A one-dimensional cluster A₃BC with contact forces

The real line holds three bosons A of mass 1, one particle B of mass 2 and one particle C of mass 1. H = Σpᵢ²/2mᵢ + Σgᵢⱼδ(xᵢ − xⱼ) over ten pairs (ħ = 1), where g(AA) = 1, g(AB) = −2, g(AC) = 0 and g(BC) = −2. Is A₃BC stable, and where is the bottom E of its spectrum?

Decimal bounds, including those on the margin of stability, are rounded outwards (lower ones down, upper ones up). Percentages come from the printed bounds.

A pair of reduced mass μ has the cusp exp(−κ|x|), with κ = −μg: κ(AA) = −1 × 1/2 = −1/2, κ(AB) = 2 × 2/3 = 4/3, κ(AC) = 0 × 1/2 = 0 and κ(BC) = 2 × 2/3 = 4/3. So AB is bound at −½ × 4/3 × 2 = −4/3 and BC is bound at −½ × 4/3 × 2 = −4/3.

Hall–Post: the internal kinetic energy is the sum of the pairs' relative ones with weights (mᵢ + mⱼ)/6, and each weight divides that pair's energy. Dropping the AA repulsion leaves E ≥ −3 × (4/3)/(1/2) − (4/3)/(1/2) = −32/3 ≥ −10.6667.

Barta: E is at least the least Hψ/ψ of any positive ψ. The product ψ of the ten cusps cancels every δ, and decays in each gap at the rate a = Σκ of the pairs spanning it. With vᵢ = −∂ᵢ ln ψ/mᵢ, the ten orderings up to reflection have
ordering | a | v | Hψ/ψ = −Σ½mv² | probability
AAABC | 1/3, 5/3, 4, 4/3 | −1/3, −4/3, −7/3, 4/3, 4/3 | −19/3 | 1/26
AAACB | 1/3, 5/3, 4, 16/3 | −1/3, −4/3, −7/3, −4/3, 8/3 | −35/3 | 1/104
AABAC | 1/3, 5/3, 5/3, 4/3 | −1/3, −4/3, 0, 1/3, 4/3 | −17/9 | 6/65
AABCA | 1/3, 5/3, 5/3, 1/3 | −1/3, −4/3, 0, 4/3, 1/3 | −17/9 | 24/65
AACAB | 1/3, 5/3, 3, 16/3 | −1/3, −4/3, −4/3, −7/3, 8/3 | −35/3 | 1/78
AACBA | 1/3, 5/3, 3, 1/3 | −1/3, −4/3, −4/3, 4/3, 1/3 | −11/3 | 8/39
ABAAC | 1/3, 3, 5/3, 4/3 | −1/3, −4/3, 4/3, 1/3, 4/3 | −11/3 | 2/39
ABACA | 1/3, 3, 5/3, 1/3 | −1/3, −4/3, 4/3, 4/3, 1/3 | −11/3 | 8/39
ACAAB | 1/3, 5/3, 3, 16/3 | −1/3, −4/3, −4/3, −7/3, 8/3 | −35/3 | 1/78
BAAAC | 16/3, 3, 5/3, 4/3 | −8/3, 7/3, 4/3, 1/3, 4/3 | −35/3 | 1/312
The least value, in AAACB, AACAB, ACAAB and BAAAC, proves E ≥ −35/3 ≥ −11.6667. The probabilities go as 1/Πa, and averaging gives E ≤ −127/39 ≤ −3.2564.

The v need not be a gradient. Squaring ∂ᵢ + mᵢvᵢ proves E ≥ −max Σ½mv² whenever the separation speeds of two neighbours, before and after their exchange, add up to at least −2g: −2 for AA, 4 for AB, 0 for AC and 4 for BC. The optimum rounds to this, with v reversed and negated in mirror images.
ordering | v | Σ½mv²
AAABC | 0, −0.94, −1.94, 0.5, 1.86 | 4.3034
AAACB | 0, −0.52, −1.52, −1.08, 1.56 | 4.3072
AABAC | −0.76, −1.76, −0.28, 1.28, 1.78 | 4.3194
AABCA | −0.86, −1.86, −0.1, 1.71, 1.21 | 4.3037
AACAB | −0.01, −0.83, −0.96, −1.4, 1.59 | 4.3134
AACBA | −0.44, −1.44, −1.43, 0.76, 1.77 | 4.3001
ABAAC | −1.59, −0.91, 1.61, 0.61, 1.2 | 4.29425
ABACA | −1.68, −0.88, 1.36, 1.35, 0.76 | 4.31045
ACAAB | −0.23, −0.74, −0.61, −1.61, 1.59 | 4.31045
BAAAC | −1.46, 1.86, 0.86, −0.14, 0.37 | 4.30945
In AABCA, for instance, AA has 2 × (−1) = −2, AB has 1.76 + 2.24 = 4 with ABACA, BC has 1.81 + 2.19 = 4 with AACBA and CA has −0.5 + 0.5 = 0 with AABAC. Hence E ≥ −4.3194.

For an upper bound, let the rate in a gap depend freely on the two groups that it separates: a = 0.86 for A–A₂BC, 4.3 for B–A₃C, 1.6 for C–A₃B, 2.2 for A₂–ABC, 3.2 for AB–A₂C, 2.3 for AC–A₂B and 3.6 for BC–A₃.
ordering | probability, rounded to sum to 1 | v | Σ½mv² | contacts Σga
AAABC | 0.0830 | −0.86, −1.34, −1.4, 1, 1.6 | 4.528 | 0.86 + 2.2 − 7.2 − 3.2 = −7.34
AAACB | 0.0309 | −0.86, −1.34, −1.4, −0.7, 2.15 | 7.115 | 0.86 + 2.2 − 8.6 = −5.54
AABAC | 0.1298 | −0.86, −1.34, −0.05, 0.7, 1.6 | 2.795 | 0.86 − 4.4 − 4.6 = −8.14
AABCA | 0.2416 | −0.86, −1.34, −0.05, 1.44, 0.86 | 2.677 | 0.86 − 4.4 − 4.6 = −8.14
AACAB | 0.0347 | −0.86, −1.34, −1, −1.1, 2.15 | 6.995 | 0.86 − 8.6 = −7.74
AACBA | 0.1736 | −0.86, −1.34, −1, 1.17, 0.86 | 3.506 | 0.86 − 6.4 − 1.72 = −7.26
ABAAC | 0.0893 | −0.86, −1.17, 0.9, 0.7, 1.6 | 3.669 | −1.72 − 6.4 + 2.3 = −5.82
ABACA | 0.1661 | −0.86, −1.17, 0.9, 1.44, 0.86 | 3.550 | −1.72 − 6.4 = −8.12
ACAAB | 0.0332 | −0.86, −1.44, −0.9, −1.1, 2.15 | 7.039 | 3.2 − 8.6 = −5.4
BAAAC | 0.0178 | −2.15, 1.1, 0.9, 0.7, 1.6 | 7.158 | −8.6 + 3.2 + 2.3 = −3.1
The unrounded entries give E ≤ −3.7001, and sums of 3, 8 and 24 such functions, with identical particles told apart and then symmetrized, give −3.7461, −3.8488 and −3.8772 (3.9 s).

Against E ≤ −3.8772, relative gaps are 175% for Hall–Post, 201% for Barta and 11% for the unrounded v, whose bound is −4.3067 (40 ms). Dropping the AA repulsion lowers that to −5.717. Uncertified, the optimum's multipliers (and the trial state) give probability 0.162 (0.212) to AABCA, 0.143 (0.162) to AACBA and 0.128 (0.156) to ABACA, the trial state's three likeliest orderings, while ⟨δ⟩ is 0.25 (0.38) for AA, 1.10 (1.03) for AB, 0.52 (0.61) for AC and 1.38 (1.37) for BC.

The same bound on the fragments gives thresholds of at least −3.6839 for A + A₂BC, at least −2.8956 for C + A₃B, at least −2.7452 for A₂ + ABC, at least −2.2500 for AC + A₂B, −4/3 for AB + A₂C, −4/3 for BC + A₃ and 0 for B + A₃C. So A₃BC is stable, by at least 0.1933, or about 5.0% of |E|.